The one-dimensional soft-Coulomb model of H₄²⁺

Two electrons on a continuous line repel by w(r) = 1/√(r² + 1), in atomic units. Fixed nuclei of charges 1, 1, 1 and 1 at x = −3.75, 0.25, 2.25 and 3.75 attract each with v(x) = −1/√((x + 3.75)² + 1) − 1/√((x − 0.25)² + 1) − 1/√((x − 2.25)² + 1) − 1/√((x − 3.75)² + 1). E is the lowest singlet. Nuclear repulsion is not included.

Bounds, including those on v, orbital energies and Onsager's cost, are rounded outwards (lower ones down, upper ones up). Gaps and the percentage recovered come from the printed numbers.

Cutting the line at ±10 with Neumann conditions can only lower E, and v ≥ −0.461 outside. With one or two electrons out there, their repulsion dropped and the rest bounded as below, the energy is at least −1.935 − 0.461 = −2.396 or −2 × 0.461 = −0.922. So a lower bound for |x| < 10 holds on the whole line, up to −2.396.

At the nuclei, v(−3.75) = −1 − 1/√17 − 1/√37 − 1/√57.25 = −1.539, v(0.25) = −1/√17 − 1 − 1/√5 − 1/√13.25 = −1.964, v(2.25) = −1/√37 − 1/√5 − 1 − 1/√3.25 = −2.166 and v(3.75) = −1/√57.25 − 1/√13.25 − 1/√3.25 − 1 = −1.962. Inside the cuts, orbitals 1 to 5 have energies of at least −1.935, −1.564, −1.277, −1.105, −0.819. Dropping w gives E ≥ −2 × 1.935 = −3.870.

Onsager: w is positive definite, so the two electrons with countercharges 0.2, 0.6, 0.7 and 0.4 at −3.75, 0.25, 2.25 and 3.75 have energy ≥ 0, self-terms included. In place of their repulsion, v becomes −0.8/√((x + 3.75)² + 1) − 0.4/√((x − 0.25)² + 1) − 0.3/√((x − 2.25)² + 1) − 0.6/√((x − 3.75)² + 1), at a cost of ½(2 + 0.2² + 0.6² + 0.7² + 0.4²)w(0) + 0.28w(1.5) + 0.42w(2) + 0.24w(3.5) + 0.12w(4) + 0.14w(6) + 0.08w(7.5) ≤ 1.997. The new levels inside the cuts give E ≥ −2 × 0.851 − 1.997 = −3.699, recovering 29% of w's effect (about 0.600).

A preliminary trial state gives E ≤ −3.27. Bazley's inequality w ≥ P[P(w + c)⁻¹P]⁻¹P − c holds for any projection P and shift c > 0. If P keeps the orbital products with energy under the cutoff −3.27 + c, all others stay at or above −3.27, and a finite matrix gives the bound. For the orbitals (1,1) alone, ⟨w⟩ ≈ 0.670 would become 1/1.449 − 0.1 ≈ 0.590 at c = 0.1. The cutoff −3.17 keeps (1,1), (1,2) and (1,3), where 1/(w + 0.1) ≈ [[1.449, −0.090, 0.207], [−0.090, 1.509, −0.366], [0.207, −0.366, 2.953]]. From unrounded entries and orbital energies, H becomes [[−3.270, 0.031, −0.045], [0.031, −2.913, 0.083], [−0.045, 0.083, −2.959]], which gives −3.282. The best trial state's main configurations in the first eight orbitals have these uncertified weights.
orbitals | energy | in that matrix's lowest state | in the best trial state
(1,1) | −2 × 1.935 = −3.870 | 0.9575 | 0.8754
(2,2) | −2 × 1.564 = −3.128 | left out | 0.0499
(1,3) | −1.935 − 1.277 = −3.212 | 0.0282 | 0.0368
(1,4) | −1.935 − 1.105 = −3.040 | left out | 0.0180
(1,2) | −1.935 − 1.564 = −3.499 | 0.0143 | 0.0173
(2,3) | −1.564 − 1.277 = −2.841 | left out | 0.0009
(2,5) | −1.564 − 0.819 = −2.383 | left out | 0.0004
all others | – | under 0.0005 | 0.0013

Rayleigh–Ritz with walls at ±10 gives upper bounds, and gaps are relative to w's effect, 0.600.
c | cutoff | Neumann states | lower | upper | gap
0.1 | −3.17 | 3 | −3.282 | −3.222 | 10%
0.7 | −2.57 | 8 | −3.2714 | −3.2677 | 0.62%
1.5 | −1.77 | 26 | −3.27045 | −3.26961 | 0.14%
3 | −0.27 | 77 | −3.27023 | −3.27006 | 0.028%
10 | 6.73 | 314 | −3.2701829 | −3.2701796 | 0.00055%
Neumann cuts at ±5 give −3.317 inside and −3.235 outside, and walls there give −3.229. Neumann cuts at ±7 give −3.271 inside and −2.675 outside, and walls there give −3.269. Altogether −3.2701829 ≤ E ≤ −3.2701796.

Moving the four nuclei gives:
spacings | nuclear repulsion | that plus E
3, 1, 0.5 | 2.9319 | [−1.18581, −1.18580]
3.5, 1.5, 1 | 2.2684 | [−1.38924, −1.38922]
4, 2, 1.5 | 1.81573325 | [−1.4544497, −1.4544463]
4.5, 2.5, 2 | 1.5043 | [−1.45840, −1.45839]
5.5, 3.5, 3 | 1.1154 | [−1.41273, −1.41272]
So along this path the total has a local minimum between (4, 2, 1.5) and (5.5, 3.5, 3).